A spin glass with local fields on the honeycomb lattice, repeating every 18 sites

The infinite honeycomb lattice consists of the integer points (x, y) with x − y not divisible by 3, with metric R² = x² + xy + y². Spins σ = ±1 have H = −Σ J σσ′ − Σ η σ, with bonds on the pairs at R² = 1. The couplings have periods (3,3) and (−3,6). A cell's sites are a (1,0), b (0,1), c (2,1), d (0,2), e (1,2), f (3,2), g (−1,3), h (1,3), i (2,3), j (−1,4), k (0,4), l (2,4), m (−2,5), n (0,5), o (1,5), p (−1,6), q (1,6), r (0,7). Two letters name a bond, which may cross into the next cell. Unless listed, J = 1 and η = 0.

Sample 1: J = −1 on ab, bl, gj, gq, lo; η = −1 on a, j, k, p; η = 1 on d, r; η = −2 on b, m; η = 2 on g.
Sample 2: J = −1 on bd, cp, cr, gq; η = −1 on b, i, l, n, r; η = 1 on d; η = −2 on e, q; η = 2 on f, h, j.
Sample 3: J = −1 on fr, hk, kn, qr; η = −1 on k, o; η = 1 on l; η = −2 on n, r; η = 2 on q.
Sample 4: J = −1 on ce, de, gj; η = −1 on d, e; η = 1 on g, n; η = −2 on m; η = 2 on l, r.

Bound each sample's ground-state energy per cell, E₀, over all configurations of the infinite lattice.

Per cell, E = −S + 2W, where S is the sum of the strengths |J| and |η|, and W is that sum over the broken (positive) terms. A loop with a negative product of J, or a path [a…b] with a negative product of J and its two end fields, must break one of these terms. If such loops and paths are weighted so that those through each term add to at most its strength, their total weight is at most W. Those tried here repeat no letter, paths have at most 6 terms, and loops must close in the infinite lattice.

Sample 1 has S = 39. Its shortest candidates have 3 terms ([ab], [bd]), and the best weights give W ≥ 2. Breaking ab, bd in every cell would pay for these, but gives [gqr] no break. Allowing up to 4, 5, 6 terms (8, 17, 45 candidates) gives 3, 4, 5.
The certificate puts weight 1 on [ab], [bd], [gqr], hilonk, [gdecp]. So E₀ ≥ −39 + 2·5 = −29.
Setting σ = +1 only on d, g, l breaks ab, bd, de, il, r (a single letter is a field), so W = 5 and E₀ = −29. The shortest loops and paths proved 40% of W. A ground state can break terms with spare strength only at zero density, and here these are am, ap, bl, cr, eh, fi, fm, fr, gj, jk, jm, np, oq, j, k, m.

Sample 2 has S = 43. Its shortest candidates have 3 terms ([de], [eh], [fi], [fr], [hi]), and the best weights give W ≥ 4. Breaking de, eh, fr, i in every cell would pay for these, but gives [ecr] no break. Allowing up to 4, 5 terms (12, 28 candidates) gives 6, 7.
The certificate puts weight 1 on [de], [eh], [fr], [fi], [hil], [jkn], [bamj]. So E₀ ≥ −43 + 2·7 = −29.
Setting σ = −1 only on a, b, i, l, n, o, p, q, r breaks am, fi, fr, hi, kn, e, so W = 7 and E₀ = −29. The shortest loops and paths proved 57% of W. Strength is spare on ap, bd, bl, ce, cp, cr, dg, fm, gj, gq, hk, lo, no, np, oq, qr, q.

Sample 3 has S = 36. Its shortest candidates have 3 terms ([kn], [lo], [oq]), and the best weights give W ≥ 2. Breaking kn, o in every cell would pay for these, but gives [lon] no break. Allowing up to 4, 5, 6, 10 terms (7, 9, 21, 37 candidates) gives 3, 3, 19/4, 5.
The certificate puts weight 1/2 on [kn], [oq], [noq], [kjgq], cehifr, dehkjg, [lihkn], [lbapn], [olifr], bdgqrcpnol. So E₀ ≥ −36 + 2·5 = −26.
Setting σ = −1 only on k, r breaks cr, jk, n, o, so W = 5 and E₀ = −26. The shortest loops and paths proved 40% of W. Strength is spare on ab, am, ap, bd, ce, cp, de, fm, jm, qr, q, r.

Sample 4 has S = 37. Its shortest candidates have 3 terms ([de], [dg]), and the best weights give W ≥ 1. Breaking d in every cell would pay for these, but gives [mfr] no break. Allowing up to 4, 5 terms (4, 14 candidates) gives 2, 5.
The certificate puts weight 1 on [mfr], [dgqr], [ehil], [gjkn], [lbam]. So E₀ ≥ −37 + 2·5 = −27.
Setting σ = −1 only on e, f, h, i, j, k, m breaks am, fr, il, kn, d, so W = 5 and E₀ = −27. The shortest loops and paths proved 20% of W. Strength is spare on ap, bd, ce, cp, cr, de, fi, hk, jm, lo, no, np, oq.

All this took 0.1 s.